Lattice gas on the square-kagome lattice, with a hard core, V₅, V₆, V₇, ε_A and ε_B

The infinite square-kagome lattice has sites (−1,−1), (1,−1), (−1,1), (1,1) of type A and (3,0), (0,3) of type B, repeated with periods (6,0) and (0,6), with metric R² = x² + y². Each site has an occupation n = 0 or 1, and H = Σ V nᵢnⱼ, counting each pair once, with couplings labelled by symmetry class. No two particles may form a pair of class 1, 2, 3 or 4. A particle also costs ε_A on type A and ε_B on type B.

class | R² | example | pairs per site
1 | 4 | (−1,1) to (1,1), A–A | 2/3
2 | 5 | (1,1) to (3,0), A–B | 4/3
3 | 8 | (−1,−1) to (1,1), A–A | 1/3
4 | 16 | (1,1) to (5,1), A–A | 2/3
5 | 17 | (1,1) to (−3,0), A–B | 4/3
6 | 18 | (3,0) to (0,3), B–B | 2/3
7 | 20 | (1,−1) to (5,1), A–A | 2/3

Bound the least energy per site E₀ at each density θ from 0 to close packing, for (V₅, V₆, V₇, ε_A, ε_B) = (3, 3, 1, 2, 0), (10, 9, 3, 2, 0), (8, 5, 1, 0, 4) and (20, 15, −6, 7, 0).

With spatial averages θ = ⟨n⟩ and P = ⟨nᵢnⱼ⟩, the energy per site is E = (4/3)V₅P₅ + (2/3)V₆P₆ + (2/3)V₇P₇ + (2/3)ε_A θ_A + (1/3)ε_B θ_B. An inequality that holds in every state of a small cluster can be averaged over all the cluster's symmetry images. That makes it a linear constraint on these moments in any configuration, periodic or not. Below, a, b, c, … are the values on a cluster's sites, in order, and brackets give the classes of their pairs. Coexisting domains of two structures attain the chord between their points (θ, E). Kanamori's method proves a chord to be E₀ by writing E minus the chord as a sum of nonnegative terms. Overall θ = (2θ_A + θ_B)/3.

For (3, 3, 1, 2, 0), E = (4/3)θ_A + 4P₅ + 2P₆ + (2/3)P₇. A search of periodic cells suggests these structures, with moments (θ_A, θ_B, P₅, P₆, P₇):
I: the empty lattice; (0, 0, 0, 0, 0); θ = 0, E = 0
II: particles only where x ≡ 0 mod 2 (6-site cell); (0, 1/2, 0, 0, 0); θ = 1/6, E = 0
III: particles only at (−1,−7), (0,−3), (−1,1), (3,6), with periods (6,0), (0,18) (18-site cell); (1/6, 1/3, 1/12, 0, 0); θ = 2/9, E = 5/9
IV: vacancies on type A and particles on type B; (0, 1, 0, 1, 0); θ = 1/3, E = 2

Chord I–II is exact, as E = (4/3)θ_A + 4P₅ + 2P₆ + (2/3)P₇ ≥ 0.
On the 5-site cluster a (1,−1), b (3,0), c (−1,1), d (1,1), e (0,3) [types ABAAB; ab, ac, ad, bd, cd, ce, de excluded; ae, bc in class 5; be in 6], the integer N = a+b+c+d+e has ⟨N⟩ = 3θ_A + 2θ_B and ⟨N²⟩ = 3θ_A + 2θ_B + 4P₅ + 2P₆, so (N−1)(N−2) ≥ 0 gives L₁ = 1 − 3θ_A − 2θ_B + 2P₅ + P₆ ≥ 0.
On the 6-site cluster a (−1,−1), b (1,−1), c (3,0), d (−1,1), e (1,1), f (0,3) [types AABAAB; ab, ad, ae, bc, bd, be, ce, de, df, ef excluded; ac, af, bf, cd in 5; cf in 6], N = a+b+c+d+e+f has ⟨N⟩ = 4θ_A + 2θ_B and ⟨N²⟩ = 4θ_A + 2θ_B + 8P₅ + 2P₆, so (N−1)(N−2) ≥ 0 gives L₂ = 1 − 4θ_A − 2θ_B + 4P₅ + P₆ ≥ 0.
Chord II–III is exact, as E − (10θ − 5/3) = (4/3)L₁ + (1/3)L₂ + (1/3)P₆ + (2/3)P₇ ≥ 0.
On a (1,−1), b (5,−1), c (3,0), d (1,1), e (5,1) [types AABAA; ab, ac, ad, bc, be, cd, ce, de excluded; ae, bd in 7], N = a+b+c+d+e has ⟨N⟩ = 4θ_A + θ_B and ⟨N²⟩ = 4θ_A + θ_B + 4P₇, so (N−1)(N−2) ≥ 0 gives L₃ = 1 − 4θ_A − θ_B + 2P₇ ≥ 0.
Chord III–IV is exact, as E − (13θ − 7/3) = 2L₁ + (1/3)L₃ ≥ 0.
On (1,−1), (5,1) [types AA; in class 7], L₄ = ⟨b(1−a)⟩ = θ_A − P₇ ≥ 0.
Also 1/3 − θ = (1/3)L₃ + (2/3)L₄, so IV is close-packed.

So at chemical potential μ the ground state has θ = 1/6 for 0 < μ < 10 and θ = 2/9 for 10 < μ < 13. A linear program at fixed θ also bounds E₀, starting from the range that the one-site moments leave each term alone (Fréchet's inequalities). The table gives its bound at the θ of II, III and IV as larger clusters are admitted, and the worst gap there, relative to |E| = 2 of IV.

θ | 1/6 | 2/9 | 1/3 | gap
each term alone (Fréchet) | 0 | 1/9 | 1/3 | 83%
plus L on ≤ 5 sites | 0 | 5/9 | 2 | 0
plus L on ≤ 6 sites | 0 | 5/9 | 2 | 0

For (10, 9, 3, 2, 0), E = (4/3)θ_A + (40/3)P₅ + 6P₆ + 2P₇. The candidates are:
I: θ = 0, E = 0
II: θ = 1/6, E = 0
III: θ = 2/9, E = 4/3
V: particles only where 4x + y ≡ 3 mod 12 (12-site cell); (1/4, 1/4, 1/8, 0, 1/8); θ = 1/4, E = 9/4
VI: particles only where x + y ≡ 2, 4, 9 mod 12 (12-site cell); (1/4, 1/2, 1/4, 1/4, 1/4); θ = 1/3, E = 17/3

Chord I–II is exact, as E = (4/3)θ_A + (40/3)P₅ + 6P₆ + 2P₇ ≥ 0.
Chord II–III is exact, as E − (24θ − 4) = (4/3)L₁ + (8/3)L₂ + 2P₆ + 2P₇ ≥ 0.
Chord III–V is exact, as E − (33θ − 6) = (10/3)L₁ + (5/3)L₂ + L₃ + P₆ ≥ 0.
On (1,−1), (−3,0), (1,1) [types ABA; ac excluded; ab, bc in 5], (a−b+c)(a−b+c−1) ≥ 0 gives L₅ = θ_B − 2P₅ ≥ 0.
On a (−1,−1), b (1,−1), c (3,0), d (−1,1), e (1,1) [types AABAA; ab, ad, ae, bc, bd, be, ce, de excluded; ac, cd in 5], N = a+b+c+d+e has ⟨N⟩ = 4θ_A + θ_B and ⟨N²⟩ = 4θ_A + θ_B + 4P₅, so (N−1)(N−2) ≥ 0 gives L₆ = 1 − 4θ_A − θ_B + 2P₅ ≥ 0.
Chord V–VI is exact, as E − (41θ − 8) = 6L₁ + L₃ + (1/3)L₅ + L₆ ≥ 0.
So θ = 1/6 for 0 < μ < 24, θ = 2/9 for 24 < μ < 33 and θ = 1/4 for 33 < μ < 41. At θ = 1/3 the linear program's bound, with Fréchet's inequalities always kept, drops from 17/3 to 25/6 without L₁, 31/6 without L₃, 50/9 without L₅ and 16/3 without L₆. No other single L matters there.

For (8, 5, 1, 0, 4), E = (4/3)θ_B + (32/3)P₅ + (10/3)P₆ + (2/3)P₇. The candidates are:
I: θ = 0, E = 0
VII: particles only where x + y ≡ 1 mod 3 (6-site cell); (1/4, 0, 0, 0, 0); θ = 1/6, E = 0
V: θ = 1/4, E = 7/4
VI: θ = 1/3, E = 13/3

Chord I–VII is exact, as E = (4/3)θ_B + (32/3)P₅ + (10/3)P₆ + (2/3)P₇ ≥ 0.
Chord VII–V is exact, as E − (21θ − 7/2) = (13/6)L₂ + (1/3)L₃ + L₆ + (7/6)P₆ ≥ 0.
Chord V–VI is exact, as E − (31θ − 6) = (10/3)L₁ + (1/3)L₃ + (1/3)L₅ + (7/3)L₆ ≥ 0.
So θ = 1/6 for 0 < μ < 21 and θ = 1/4 for 21 < μ < 31. At θ = 1/3 the linear program's bound drops from 13/3 to 7/2 without L₁, 25/6 without L₃, 38/9 without L₅ and 32/9 without L₆. No other single L matters there.

For (20, 15, −6, 7, 0), E = (14/3)θ_A + (80/3)P₅ + 10P₆ − 4P₇. The candidates are:
I: θ = 0, E = 0
II: θ = 1/6, E = 0
VIII: particles only at (1,−1), (5,1), (0,3), with periods (6,6), (6,−6) (12-site cell); (1/4, 1/4, 1/8, 0, 1/4); θ = 1/4, E = 7/2
VI: θ = 1/3, E = 28/3

Chord I–II is exact, as E = 4L₄ + (2/3)θ_A + (80/3)P₅ + 10P₆ ≥ 0.
Chord II–VIII is exact, as E − (42θ − 7) = (2/3)L₁ + (19/3)L₂ + 4L₄ + 3P₆ ≥ 0.
Chord VIII–VI is exact, as E − (70θ − 14) = 10L₁ + 4L₄ + (2/3)L₅ + 4L₆ ≥ 0.
So θ = 1/6 for 0 < μ < 42 and θ = 1/4 for 42 < μ < 70. At θ = 1/3 the linear program's bound drops from 28/3 to 41/6 without L₁, 82/9 without L₅ and 8 without L₆. No other single L matters there.

The searches whose results were kept took 0.02 s, with candidate clusters and inequalities already listed.